Glauber dynamics of the three-state Potts model on the diamond chain

Every site of the diamond chain (each hub site has 4 slanted bonds; each side site has 2 slanted bonds and 1 vertical bond) has a colour a, b or c. A configuration's weight has a factor 5/3 per slanted bond with equal colours, 4/5 per vertical bond with equal colours and 1/2 per a. At rate 1 each site is redrawn given the rest. Bound the generator's least nonzero decay rate Δ, for all large periodic systems whose length is a multiple of 6 cells.

All bounds and ranges are rounded outwards (lower limits down, upper ones up). The percentage width comes from the printed bounds.

Dobrushin's bound. A one-site difference between two coupled copies heals at rate 1. It spreads to a neighbour no faster than its influence, the total variation by which it changes that neighbour's law. So Δ ≥ 1 − Σ influence. Throughout, outside neighbours are treated as independent, even if shared or adjacent, which only adds cases. A site's law, as one neighbour (the partner) changes, with one row for each value of its odds, up to symmetry:
other neighbours | odds a:b:c without the partner | odds if the partner is a, b, c | influence (decimals rounded up)
hub site, slanted bond (largest only):
slanted aaa | 125:54:54 | 625:162:162, 125:90:54, 125:54:90 | 0.1940
slanted aab | 25:30:18 | 125:90:54, 25:50:18, 5:6:6 | 0.2031
slanted abc | 1:2:2 | 5:6:6, 3:10:6, 3:6:10 | 4/19
slanted abb | 15:50:18 | 25:50:18, 45:250:54, 3:10:6 | 1260/6631
slanted bbc | 9:50:30 | 3:10:6, 27:250:90, 9:50:50 | 0.2225
side site, slanted bond:
slanted a, vertical a | 2:3:3 | 10:9:9, 2:5:3, 2:3:5 | 1/5
slanted a, vertical b | 25:24:30 | 125:72:90, 5:8:6, 25:24:50 | 0.1915
slanted b, vertical a | 6:25:15 | 2:5:3, 18:125:45, 6:25:25 | 575/2632
slanted b, vertical c | 15:50:24 | 25:50:24, 45:250:72, 3:10:8 | 1580/7707
slanted b, vertical b | 3:8:6 | 5:8:6, 9:40:18, 3:8:10 | 304/1407
side site, vertical bond:
slanted aa | 25:18:18 | 10:9:9, 125:72:90, 125:90:72 | 45/574
slanted ab | 5:10:6 | 2:5:3, 5:8:6, 25:50:24 | 158/1881
slanted bc | 3:10:10 | 6:25:25, 3:8:10, 3:10:8 | 2/21
slanted bb | 9:50:18 | 18:125:45, 9:40:18, 45:250:72 | 0.0842
With the largest influences rounded up, weighting hub and side sites 4:3 multiplies each term by the neighbour's weight over the site's, and 1 − max(3·0.2185, (8/3)·0.2225 + 1·2/21) gives Δ ≥ 109/350.

Pairs. Minus the generator is a sum H of projectors hₓ = 1 − (conditional average over site x), which commute unless adjacent, so H² ≥ H + Σ{h,h′} over bonds. Also {h,h′} ≥ −c(th + h′/t) for any t > 0, with c the two sites' maximal correlation given the rest. The largest distinct values:
bond | their odds without each other | joint weights | c²
slanted | 9:50:30, 6:25:15 | [[54,135,81], [180,1250,450], [108,450,450]] | 0.04655
slanted | 9:50:30, 3:8:6 | [[135,216,162], [450,2000,900], [270,720,900]] | 0.04632
slanted | 9:50:30, 6:15:25 | [[18,27,45], [60,250,250], [36,90,250]] | 0.04631
slanted | 9:50:30, 3:6:8 | [[45,54,72], [150,500,400], [90,180,400]] | 0.04611
vertical | 5:10:6, 5:10:6 | [[50,125,75], [125,200,150], [75,150,72]] | 0.00675
vertical | 5:10:6, 3:10:10 | [[6,25,25], [15,40,50], [9,30,24]] | 0.00755
vertical | 9:50:18, 3:10:10 | [[54,225,225], [375,1000,1250], [135,450,360]] | 0.00752
vertical | 3:10:10, 3:10:10 | [[18,75,75], [75,200,250], [75,250,200]] | 4/441
So c ≤ 0.2158 on slanted bonds and 2/21 on vertical bonds. Then weighting hub and side sites 4:3 multiplies each term by the neighbour's weight over the site's, and 1 − max(3·0.2158, (8/3)·0.2158 + 1·2/21) gives Δ ≥ 0.329.

Clusters. A semidefinite program shares the products in H² among the bonds and the connected sets of k sites, so that each set's Σb{h,h′} + Σah is ≥ 0 for every boundary. Then Δ ≥ 1 − Σa, summed over the sets that contain a site.
k | shapes | boundary cases | Δ ≥ (each a constant) | Δ ≥ (each a depends on the neighbours) | unknowns in the latter | seconds
2 | 2 | 111 | 0.340 | 0.380 | 75 | 0.2
3 | 3 | 582 | 0.443 | 0.4731 | 255 | 16
Without the positive products of non-neighbours, k = 3 gives 0.4717.

Upper bound. Δ ≤ ⟨H²⟩/⟨H⟩ for any test function. Take Σεₓuₓ, with u = 0, 1, −1 on a, b, c and ε of one sign, of size 3:2 on hub and side sites. With dₓ = hₓuₓ, the ratio is 1 + 2Σ_bonds Re(ε*ε′)⟨dd′⟩/Σ_sites |ε|²⟨d²⟩. Each average lies between its extremes over all boundary conditions of a surrounding patch:
patch | ⟨d²⟩ hub | ⟨d²⟩ side | ⟨dd′⟩ slanted | ⟨dd′⟩ vertical | Δ ≤
6 sites (0.03 s) | 0.717 to 0.738 | 0.746 to 0.771 | −0.151 to −0.143 | 0.0621 to 0.0663 | 0.506
10 sites (0.06 s) | 0.727 to 0.73 | 0.764 to 0.766 | −0.1488 to −0.1481 | 0.0651 to 0.0653 | 0.4814
12 sites (0.3 s) | 0.7289 to 0.7293 | 0.7648 to 0.7654 | −0.1487 to −0.1484 | 0.06517 to 0.06528 | 0.4798
Per cell, the last is 1 + (−48·0.1484 + 8·0.06528)/(9·0.7293 + 8·0.7654). So 0.4731 ≤ Δ ≤ 0.4798, a width of 1.4% of the upper bound.